Ground state of a quantum graph with one independent loop and seven Dirichlet ends

The wires are AB, AC, AD, AI, CF, DE, EH, FG, GJ, HI, CO, DO, EO, FO, GO, HO, IO of length 1. On each, the Hamiltonian is −d²/dx². At an end marked O, ψ = 0. At the vertices A to J, ψ is continuous and its outgoing slopes add up to zero. Bound the lowest level λ₁.

Bounds are rounded outwards (lower ones down, upper ones up), and the tabulated energies are rounded up. Gaps come from the printed bounds.

The total length is 17, and cutting AB or GJ would isolate a part from O, so rearrangement onto an interval with one free end gives λ₁ ≥ π²/1156 ≥ 0.00853.

The torsion function w solves −w″ = 1. Its vertex values, named after the vertices, obey Σ(own − neighbour's)/ℓ = Σℓ/2, summed over a vertex's wires, of lengths ℓ:

4A − B − C − D − I = 2
−2A + 2B = 1
−2A + 6C − 2F = 3
−2A + 6D − 2E = 3
−2D + 6E − 2H = 3
−2C + 6F − 2G = 3
−2F + 6G − 2J = 3
−2E + 6H − 2I = 3
−2A − 2H + 6I = 3
−2G + 2J = 1

So (A, B, C, D, E, F, G, H, I, J) = (342, 401, 245, 243, 210, 216, 226, 210, 243, 285)/118.

wire | ℓ | w, with x from the first end | maximum | ∫w | ∫w²
AB | 1 | 171/59 + x − x²/2 | 3.398 at B | 3.2316 | 10.4657
AC | 1 | 171/59 − 19x/59 − x²/2 | 2.898 at A | 2.5706 | 6.6658
AD | 1 | 171/59 − 20x/59 − x²/2 | 2.898 at A | 2.5621 | 6.6246
AI | 1 | 171/59 − 20x/59 − x²/2 | 2.898 at A | 2.5621 | 6.6246
CF | 1 | 245/118 + 15x/59 − x²/2 | 2.109 at x = 15/59 | 2.0367 | 4.1547
DE | 1 | 243/118 + 13x/59 − x²/2 | 2.084 at x = 13/59 | 2.0028 | 4.0192
EH | 1 | 105/59 + x/2 − x²/2 | 1.905 at x = 1/2 | 1.8630 | 3.4721
FG | 1 | 108/59 + 69x/118 − x²/2 | 2.001 at x = 69/118 | 1.9562 | 3.8288
GJ | 1 | 113/59 + x − x²/2 | 2.415 at J | 2.2486 | 5.0784
HI | 1 | 105/59 + 46x/59 − x²/2 | 2.084 at x = 46/59 | 2.0028 | 4.0192
CO | 1 | 245/118 − 93x/59 − x²/2 | 2.076 at C | 1.1215 | 1.6183
DO | 1 | 243/118 − 92x/59 − x²/2 | 2.059 at D | 1.1130 | 1.5935
EO | 1 | 105/59 − 151x/118 − x²/2 | 1.780 at E | 0.9732 | 1.2124
FO | 1 | 108/59 − 157x/118 − x²/2 | 1.831 at F | 0.9986 | 1.2778
GO | 1 | 113/59 − 167x/118 − x²/2 | 1.915 at G | 1.0410 | 1.3907
HO | 1 | 105/59 − 151x/118 − x²/2 | 1.780 at H | 0.9732 | 1.2124
IO | 1 | 243/118 − 92x/59 − x²/2 | 2.059 at I | 1.1130 | 1.5935

For a positive function, the least value of −w″/w is a lower bound (Barta), so λ₁ ≥ 1/max w ≥ 0.2942. As a trial state, w gives λ₁ ≤ ∫w/∫w² ≈ 30.370/64.852, at most 0.4683.

Grounding one more vertex (ψ = 0 there) gives a lowest level of at most λ₂. The new torsion function peaks at 57/26 for A, 2.322 for B, 27/11 for C, 2.433 for D, 101/34 for E, 43/14 for F, 3.267 for G, 101/34 for H, 2.433 for I and 3.335 for J. With A grounded it has B = 1/2, C = 25/26, D = 9/10, E = 6/5, F = 18/13, G = 22/13, H = 6/5, I = 9/10, J = 57/26 and peaks at J, so Barta gives λ₂ ≥ 0.456.

The energy of w is 30.370/64.852 ≈ 0.4683, and its variance is 17/64.852 − 0.4683² ≈ 0.04283. Temple's inequality needs λ₂ above that energy, so 0.456 is of no use with w. Each further step solves −v″ = w and replaces w by v. The table gives its energy and variance, and Temple's bound both with λ₂ ≥ 0.456 and with λ₂ ≥ 0.678, which an exact count of levels proves.

step | upper | variance | lower, with 0.456 | with 0.678 | smaller gap/upper | time so far
1 | 0.4683 | 0.04283 | no bound | 0.2640 | 44% | <1 ms
2 | 0.4542 | 0.0016 | no bound | 0.4470 | 1.6% | 3 ms
3 | 0.45199 | 0.0003079 | 0.3752 | 0.4506 | 0.31% | 5 ms
4 | 0.451423 | 9.286×10⁻⁵ | 0.43113 | 0.45101 | 0.091% | 8 ms